Classical Heisenberg spins on the Shastry–Sutherland lattice, with J₁, J₂, J₄, J₅ and J₆

The infinite Shastry–Sutherland lattice has sites (1,−2), (−2,−1), (2,1), (−1,2), repeated with periods (6,0) and (0,6), with metric R² = x² + y². Each site has a classical unit vector S in three dimensions, and H = Σ J Sᵢ·Sⱼ, counting each pair once, with couplings labelled by symmetry class.

class | R² | example | pairs per site
1 | 8 | (4,−1) to (2,1) | 1/2
2 | 10 | (2,1) to (−1,2) | 2
4 | 32 | (1,−2) to (5,2) | 1/2
5 | 34 | (1,−2) to (−4,1) | 2
6 | 36 | (−4,1) to (2,1) | 2

Bound the ground-state energy per site, E₀, for (J₁, J₂, J₄, J₅, J₆) = (20, −3, 4, −4, −4), (−12, 10, −12, −5, 5), (−12, 3, 3, −2, 1) and (4, 4, 1, −1, 1).

Decimal bounds are rounded outwards (lower ones down, upper ones up). Gaps come from the printed bounds.

The Luttinger–Tisza method relaxes |S| = 1 on every site to ⟨|S|²⟩ = 1 on average. The energy is then a quadratic form in Fourier modes, so E₀ ≥ min λ(k), where λ is the lowest eigenvalue of Λ = ½ Σ J e^(ik·r), summed over the separations r from one sublattice to another. Here k·r = ux + vy, and the sublattices are those of (2,1), (1,−2), (−1,2) and (−2,−1). The nonzero upper entries are
Λ₁₁ = Λ₂₂ = Λ₃₃ = Λ₄₄ = J₆(cos 6u + cos 6v)
Λ₁₂ = Λ₃₄ = (1/2)J₂(e^(i(−u+3v)) + e^(i(−u−3v))) + (1/2)J₅(e^(i(5u+3v)) + e^(i(5u−3v)))
Λ₁₃ = Λ₂₄ = (1/2)J₂(e^(i(3u+v)) + e^(i(−3u+v))) + (1/2)J₅(e^(i(3u−5v)) + e^(i(−3u−5v)))
Λ₁₄ = (1/2)J₁ e^(i(2u−2v)) + (1/2)J₄ e^(i(−4u+4v))
Λ₂₃ = (1/2)J₁ e^(i(−2u−2v)) + (1/2)J₄ e^(i(4u+4v))

Symmetric points of the zone, with some exact eigenvalues, are:
k₁ = (0°, 0°): (J₁ − 4J₂ + J₄ − 4J₅ + 4J₆)/2, (4J₆ − J₁ − J₄)/2 (×2), (J₁ + 4J₂ + J₄ + 4J₅ + 4J₆)/2
k₂ = (30°, 0°)
k₃ = (30°, 30°): (−J₁ − J₄ − 4J₆)/2 (×2), (J₁ + J₄ − 4J₆)/2 (×2)

For (20, −3, 4, −4, −4), in terms of each class's mean C = ⟨Sᵢ·Sⱼ⟩, the energy per site is E = 10C₁ − 6C₂ + 2C₄ − 8C₅ − 8C₆ ≥ −34. A squared sum of the spins a, b, c, … of a cluster is never negative, and averaging it over the cluster's symmetry images constrains these means. Brackets give the classes of its pairs. Elaborate squares can do better than simple ones, but are listed only where they match the best bound from λ.
On the 4-site cluster a (4,−1), b (2,1), c (−1,2), d (1,4) [ab, cd in class 1; bc, bd in 2; ac, ad in 5], ⟨|c + d − a − b|²⟩ = 4 + 4C₁ − 4C₂ − 4C₅, so L₁ = 1 + C₁ − C₂ − C₅ ≥ 0.
On the 4-site cluster a (−4,1), b (2,1), c (−1,2), d (1,4) [cd in 1; ac, bc, bd in 2; ad in 5; ab in 6], ⟨|b + c + d − a|²⟩ = 4 + 2C₁ + 2C₂ − 2C₅ − 2C₆, so L₂ = 2 + C₁ + C₂ − C₅ − C₆ ≥ 0. So E + 20 = 7L₁ + L₂ + 2(1 + C₁) + 2(1 + C₄) + 7(1 − C₆) ≥ 0.
In floating point, λ = −20, −8.0623, −4 at the symmetric points. The least found is −20, at k₁.
Collinear spins at azimuth k·r + φ on the site at r (one φ for each sublattice), with k = (0°, 0°), φ = (0°, 0°, 180°, 180°), all at polar angle 90° (as whenever none is given), have C = (−1, 0, −1, 0, 1) and E = −20. So E₀ = −20. Relative to the size of the upper bound, the gaps were 70% (bonds) and 0 (squares). The lower bound used only ⟨|S|²⟩ = 1, so it holds for every mode. The uniform mode has eigenvalue −10, so at magnetization M, E ≥ −20 + 10M², and a field h ≥ 20, which adds −hM, saturates the spins.

For (−12, 10, −12, −5, 5), E = −6C₁ + 20C₂ − 6C₄ − 10C₅ + 10C₆ ≥ −52.
On (4,−1), (2,1), (−1,2) [ab in 1; bc in 2; ac in 5], L₃ = ⟨|b + c − a|²⟩ = 3 − 2C₁ + 2C₂ − 2C₅ ≥ 0.
On (1,−2), (2,1), (1,4) [ab, bc in 2; ac in 6], L₄ = ⟨|a + b + c|²⟩ = 3 + 4C₂ + 2C₆ ≥ 0.
On (1,−2), (−4,1), (1,4) [ab, bc in 5; ac in 6], L₅ = ⟨|a − b + c|²⟩ = 3 − 4C₅ + 2C₆ ≥ 0.
On the sites of L₂, ⟨|a + b + c − d|²⟩ = 4 − 2C₁ + 2C₂ − 2C₅ + 2C₆, so L₆ = 2 − C₁ + C₂ − C₅ + C₆ ≥ 0. So E + 29 = (5/2)L₃ + (7/2)L₄ + L₅ + L₆ + 6(1 − C₄) ≥ 0.
Here λ = −12, −15, −22 at the symmetric points. The least found is −24.5129, at k = (19.9°, 19.9°). A grid of N steps along each reciprocal period misses at most B(2π/N)²/8, where B sums bounds on Λ's second derivatives in those phases. With B = 95/3, the grids N = 8, 64, 8192 (refined only where needed, in interval arithmetic) have the least λ = −24.1273, −24.5101, −24.51286, and so prove E₀ ≥ −26.6, −24.549, −24.5129. The eigenvector there would need |S|² = (1.49, 0.51, 0.51, 1.49) on the sublattices.
Coplanar spins with k = (19.7°, 19.7°), φ = (0°, −115.5°, 115.5°, 0°) have C = (0.057710, −0.364394, 0.938991, 0.491102, −0.472551) and E ≤ −22.9046. Noncoplanar spins, optimized in the 36-site cell with periods (18,0), (0,18) (directions not listed), have C = (0.435572, −0.362502, 0.909513, 0.387420, −0.465557) and E ≤ −23.8503. So −24.5129 ≤ E₀ ≤ −23.8503. The gaps were 118% (bonds), 22% (squares) and 2.8% (Luttinger–Tisza).

For (−12, 3, 3, −2, 1), E = −6C₁ + 6C₂ + (3/2)C₄ − 4C₅ + 2C₆ ≥ −39/2.
On (1,−2), (2,1), (5,2) [ab, bc in 2; ac in 4], L₇ = ⟨|a + b + c|²⟩ = 3 + 4C₂ + 2C₄ ≥ 0. So E + 11 = L₃ + 2L₆ + (1/2)L₇ + 2(1 − C₁) + (1/2)(1 + C₄) ≥ 0.
Here λ = −9/2, −9.0139, −13/2 at the symmetric points. The least found is −9.0152, at k = (29.7°, 0°). With B = 91/9, the grids N = 8, 64, 8192 have the least λ = −9.0139, −9.0139, −9.015196, and so prove E₀ ≥ −9.80, −9.027, −9.0152.
Coplanar spins with k = (0°, −29.7°), φ = (0°, 180°, 154°, −26°) have C = (0.834848, −0.289617, −0.817145, 0.260796, 0.000247) and E ≤ −9.0151. So −9.0152 ≤ E₀ ≤ −9.0151. The gaps were 116% (bonds), 22% (squares) and 0.0011% (Luttinger–Tisza, all from the grid and rounding).

For (4, 4, 1, −1, 1), E = 2C₁ + 8C₂ + (1/2)C₄ − 2C₅ + 2C₆ ≥ −29/2.
On the sites of L₂, ⟨|a + b + c + d|²⟩ = 4 + 2C₁ + 6C₂ + 2C₅ + 2C₆, so L₈ = 2 + C₁ + 3C₂ + C₅ + C₆ ≥ 0.
On (4,−1), (−1,2), (1,4) [bc in 1; ab, ac in 5], L₉ = ⟨|b + c − a|²⟩ = 3 + 2C₁ − 4C₅ ≥ 0.
On the rhombus a (1,−2), b (4,−1), c (2,1), d (5,2) [bc in 1; ab, ac, bd, cd in 2; ad in 4], ⟨|a + b + c + d|²⟩ = 4 + 2C₁ + 8C₂ + 2C₄, so L₁₀ = 2 + C₁ + 4C₂ + C₄ ≥ 0.
On the sites of L₁, ⟨|b + c + d − a|²⟩ = 4 + 4C₂ − 4C₅, so L₁₁ = 1 + C₂ − C₅ ≥ 0. So E + 27/4 = (5/16)L₅ + (11/8)L₈ + (1/16)L₉ + (1/2)L₁₀ + (15/8)L₁₁ ≥ 0.
Here λ = −3/2, −5.2202, −9/2 at the symmetric points. The least found is −5.6731, at k = (19.2°, 19.2°). With B = 7, the grids N = 8, 64, 8192 have the least λ = −5.6182, −5.6722, −5.6731, and so prove E₀ ≥ −6.16, −5.6807, −5.6732. The eigenvector there would need |S|² = (0.60, 1.40, 1.40, 0.60) on the sublattices.
Coplanar spins with k = (0°, 26.8°), φ = (0°, 180°, 131.4°, −48.6°) have C = (−0.21132, −0.54763, 0.52101, 0.41610, 0.02781) and E ≤ −5.3197. Noncoplanar spins, optimized in the 36-site cell with periods (18,0), (0,18) (directions not listed), have C = (−0.31545, −0.42775, 0.35406, 0.33235, −0.47023) and E ≤ −5.4810. So −5.6732 ≤ E₀ ≤ −5.4810. The gaps were 165% (bonds), 23% (squares) and 3.5% (Luttinger–Tisza).